Casimir bounds for Mn₁₂ as a cubane inside an eight-membered ring

Sites 1, 2, 3, 4 are Mn⁴⁺ (s = 3/2); sites 5…12 are Mn³⁺ (s = 2). H = Σ J Sᵢ·Sⱼ over 26 bonds (model values, cm⁻¹):
J = 48 on 1–5, 2–7, 3–9, 4–11
J = 44 on 1–6, 1–12, 2–6, 2–8, 3–8, 3–10, 4–10, 4–12
J = 6 on 1–2, 1–3, 1–4, 2–3, 2–4, 3–4
J = 4 on 5–6, 5–12, 6–7, 7–8, 8–9, 9–10, 10–11, 11–12
Bound E₀, the lowest of its 1.0×10⁸ energies, by splitting H into solvable pieces.

Bounds, including those in the coupled state's steps, are rounded outwards (lower ones down, upper ones up). Gaps, the slack and its shares come from the printed numbers.

If H is a sum of pieces, E₀ is at least the sum of their lowest eigenvalues. S(A) sums the spins on the sites A, so S(A)² = Σ s(s+1) + 2Σ Sᵢ·Sⱼ. Two such spins of sizes a and b, coupled to c (written a ⊗ b → c), have S(A)·S(B) = [c(c+1) − a(a+1) − b(b+1)]/2. Images are under the 8 symmetries generated by (2 4)(6 12)(7 11)(8 10) and (1 2)(3 4)(5 7)(8 12)(9 11).

Minimizing each bond, E₀ ≥ −6×6×(3/2)×(3/2 + 1) − 4×48×(3/2)×(2 + 1) − 8×44×(3/2)×(2 + 1) − 8×4×2×(2 + 1) = −2775. That would need S₁·S(2…6,12) = −3×3.75 − 3×4.5 = −24.75, below its minimum −17.25.

A star is a site with some of its neighbours. A linear program shares the couplings among stars:
  3 S₁·S(2…6,12) ≥ −3×(3/2)×(21/2 + 1) = −51.75; likewise S₂·S(1,3,4,6,7,8), S₃·S(1,2,4,8,9,10) and S₄·S(1,2,3,10,11,12)
  41 S₁·S(5,6,12) ≥ −41×(3/2)×(6 + 1) = −430.5; likewise S₂·S(6,7,8), S₃·S(8,9,10) and S₄·S(10,11,12)
  4 S₅·S(1,6,12) ≥ −4×2×(11/2 + 1) = −52; likewise S₇·S(2,6,8), S₉·S(3,8,10) and S₁₁·S(4,10,12)
Pairs in several pieces get their full J: 2×3 = 6 on 1–2, 1–3; 41 + 4 + 3 = 48 on 1–5; 41 + 3 = 44 on 1–6 (and pairs equivalent by symmetry). So E₀ ≥ −4×51.75 − 4×430.5 − 4×52 = −2137. No weights do better: ⟨Sᵢ·Sⱼ⟩ = −2.25 on 1–2, 1–3; −4.5 on 1–5; −3 on 1–6; −4.25 on 5–6 (and images) obeys all such inequalities at this energy. But it makes S(1,2,3,4)² = 15 + 2×(−6×2.25) = −12, below its minimum 0.

Adding triangles and tetrahedra:
  40 S₁·S(5,6,12) ≥ −40×(3/2)×(6 + 1) = −420; likewise S₂·S(6,7,8), S₃·S(8,9,10) and S₄·S(10,11,12)
  3 S(1,2,3,4)² ≥ 0
  2 S(1,5,6)² ≥ 2×(1/2)×(3/2) = 1.5 [8 images]
Pairs in several pieces get their full J: 40 + 2×4 = 48 on 1–5; 40 + 4 = 44 on 1–6 (and pairs equivalent by symmetry). Subtract the squares' s(s+1) terms, 28×3.75 + 32×6 = 297. So E₀ ≥ −4×420 + 8×1.5 − 297 = −1965. Bicliques such as S(1,2)·S(3,4,6) gain nothing.

S(A)², S(B)² and S(A)·S(B) commute, so mixed pieces are solvable too, bonded or not:
  −0.4 S(1,5)·S(2,3,7,8) + 0.5 S(1,5)² + 0.05 S(2,3,7,8)² is least at 5/2 ⊗ 7 → 19/2: −0.4×17.5 + 0.5×8.75 + 0.05×56 = 0.175 [8 images]
  1.9 S₁·S(2,5,6,12) + 0.25 S(2,5,6,12)² is least at 3/2 ⊗ 11/2 → 4: 1.9×(−9.75) + 0.25×35.75 = −9.5875 [8 images]
  3.8 S₁·S(3,5,6,12) + 0.45 S(3,5,6,12)² is least at 3/2 ⊗ 11/2 → 4: 3.8×(−9.75) + 0.45×35.75 = −20.9625 [4 images]
  1.2 S(1,2)·S(5,6,7) + 1.4 S(1,2)² is least at 3 ⊗ 6 → 3: 1.2×(−21) + 1.4×12 = −8.4 [4 images]
  −S(5,6)·S(4,11,12) + 0.1 S(5,6)² + 0.65 S(4,11,12)² is least at 4 ⊗ 5/2 → 13/2: −10 + 0.1×20 + 0.65×8.75 = −2.3125 [8 images]
  33.2 S₁·S(5,6,12) + 4.15 S(5,6,12)² is least at 3/2 ⊗ 6 → 9/2: 33.2×(−10.5) + 4.15×42 = −174.3 [4 images]
  −4.1 S₆·S(5,7,8) + 0.7 S(5,7,8)² is least at 2 ⊗ 5 → 7: −4.1×10 + 0.7×30 = −20 [8 images]
  −0.1 S₁·S₉ ≥ −0.1×(3/2)×2 = −0.3; likewise S₂·S₁₁, S₃·S₅ and S₄·S₇
Pairs in several pieces get their full J: 2.8 + 2×1.9 + 2×0.1 − 2×0.4 = 6 on 1–2; 2×3.8 − 4×0.4 = 6 on 1–3; 33.2 + 3.8 + 2×1.9 + 2×1.3 + 2×1.2 + 2×1 + 2×0.1 = 48 on 1–5; 33.2 + 3.8 + 2×1.9 + 1.3 + 1.2 + 0.5 + 2×0.1 = 44 on 1–6; 1.2 + 0.5 + 0.1 − 2×0.4 − 1 = 0 on 1–7; 0.9 + 0.5 − 0.4 − 1 = 0 on 1–8; 0.9 − 0.1 − 2×0.4 = 0 on 1–9; 8.3 + 1.4 + 1.3 + 0.9 + 2×0.5 + 0.2 + 0.1 − 1 − 2×4.1 = 4 on 5–6; 2×1.4 − 2×0.4 − 2×1 = 0 on 5–7; 1.4 − 0.4 − 1 = 0 on 5–8; 8.3 + 0.9 + 2×0.5 − 2×1 − 2×4.1 = 0 on 6–8 (and pairs equivalent by symmetry). Subtract the squares' s(s+1) terms, 25×3.75 + 94.8×6 = 662.55. So E₀ ≥ 8×0.175 − 8×9.5875 − 4×20.9625 − 4×8.4 − 8×2.3125 − 4×174.3 − 8×20 − 4×0.3 − 662.55 = −1732.2.

Any state's mean energy bounds E₀ from above. A collinear state with 5…12 down frustrates 14 bonds and gives −4×144 − 8×132 + 6×13.5 + 8×16 = −1423. In a coupled state Sᵢ acts as gᵢS(A) (projection theorem), with g = 1 at first. Joining A to B adds the energy K times the product S(A)·S(B), where K = Σ J gᵢgⱼ over the bonds between them:
  Align S(6,7,8) to 6: g = 1/3, inner bonds 2×4×4 = 32.
  Align S(10,11,12) to 6: g = 1/3, inner bonds 2×4×4 = 32.
  S₂ with S(6,7,8), 3/2 ⊗ 6 → 9/2: product (24.75 − 3.75 − 42)/2 = −10.5, K = 2×44×(1/3) + 48×(1/3) = 136/3, energy −476; g scales by (3.75 − 10.5)/24.75 = −3/11 and 14/11.
  S(2,6,7,8) with S₉, 9/2 ⊗ 2 → 13/2: product (48.75 − 24.75 − 6)/2 = 9, K = 4×(14/33) = 56/33, energy 168/11; g scales by (24.75 + 9)/48.75 = 9/13 and 4/13.
  S₄ with S(10,11,12), 3/2 ⊗ 6 → 9/2: product (24.75 − 3.75 − 42)/2 = −10.5, K = 2×44×(1/3) + 48×(1/3) = 136/3, energy −476; g scales by (3.75 − 10.5)/24.75 = −3/11 and 14/11.
  S(2,6,7,8,9) with S(4,10,11,12), 13/2 ⊗ 9/2 → 11: product (132 − 48.75 − 24.75)/2 = 29.25, K = 6×(−3/11)×(−27/143) + 4×(4/13)×(14/33) = 3922/4719, energy 5883/242; g scales by (48.75 + 29.25)/132 = 13/22 and 9/22.
  S(2,4,6…12) with S₃, 11 ⊗ 3/2 → 19/2: product (99.75 − 132 − 3.75)/2 = −18, K = 2×6×(−27/242) + 2×44×(21/121) + 48×(2/11) = 2742/121, energy < −407.90; g scales by (132 − 18)/99.75 = 8/7 and −1/7.
  S(2,3,4,6…12) with S₅, 19/2 ⊗ 2 → 23/2: product (143.75 − 99.75 − 6)/2 = 19, K = 2×4×(24/121) = 192/121, energy 3648/121; g scales by (99.75 + 19)/143.75 = 19/23 and 4/23.
  S₁ with S(2…12), 3/2 ⊗ 23/2 → 10: product (110 − 3.75 − 143.75)/2 = −18.75, K = 2×6×(−2052/19481) + 6×(−19/161) + 48×(4/23) + 2×44×(456/2783) > 20.7947, energy < −389.90.
So E₀ ≤ 2×32 − 2×476 + 168/11 + 5883/242 − 407.90 + 3648/121 − 389.90 < −1616.0, with S = 10.

method | certified E₀ | relative gap to −1693.9
26 bonds | ≥ −2775.0 | 64%
+ 288 stars | ≥ −2137.0 | 26%
+ 17 triangles and tetrahedra | ≥ −1965.0 | 16%
+ 27 bicliques | ≥ −1965.0 | 16%
48 pieces as above | ≥ −1732.2 | 2.3%
best mixed pieces found on pairs, ≤ 6 connected sites, stars or bicliques (0.5 s) | ≥ −1724.7 | 1.8%
SDP, ⟨O†O⟩ ≥ 0 for O linear in the spins (13 moments, <0.1 s) | ≥ −2253.5 | 33%
SDP, O quadratic (330 moments, 1 s) | ≥ −1697.3 | 0.20%
collinear | ≤ −1423.0 | 16%
coupled | ≤ −1616.0 | 4.6%
matrix-product state (80 multiplets kept, S = 10, 5 s) | ≤ −1693.9 | 0

Uncertified ⟨Sᵢ·Sⱼ⟩, averaged over images, in the matrix-product state (coupled state in brackets): 1.73 (1.99) on 1–2, 1.49 (1.86) on 1–3, −3.66 (−3.38) on 1–5, −3.34 (−3.30) on 1–6, 3.85 (3.90) on 5–6. The last split's slack, −1693.9 + 1732.2 = 38.3, divides among its pieces by how far their means in that state (from unrounded correlations) exceed their minima:
piece | mean | minimum | share with images
−4.1 S₆·S(5,7,8) + 0.7 S(5,7,8)² | −19.00 | −20 | 21%
−0.4 S(1,5)·S(2,3,7,8) + 0.5 S(1,5)² + 0.05 S(2,3,7,8)² | 1.11 | 0.175 | 20%
3.8 S₁·S(3,5,6,12) + 0.45 S(3,5,6,12)² | −19.7 | −20.9625 | 13%
1.2 S(1,2)·S(5,6,7) + 1.4 S(1,2)² | −7.18 | −8.4 | 13%
−S(5,6)·S(4,11,12) + 0.1 S(5,6)² + 0.65 S(4,11,12)² | −1.77 | −2.3125 | 11%
33.2 S₁·S(5,6,12) + 4.15 S(5,6,12)² | −173.43 | −174.3 | 9%
1.9 S₁·S(2,5,6,12) + 0.25 S(2,5,6,12)² | −9.22 | −9.5875 | 8%
−0.1 S₁·S₉ | 0.22 | −0.3 | 5%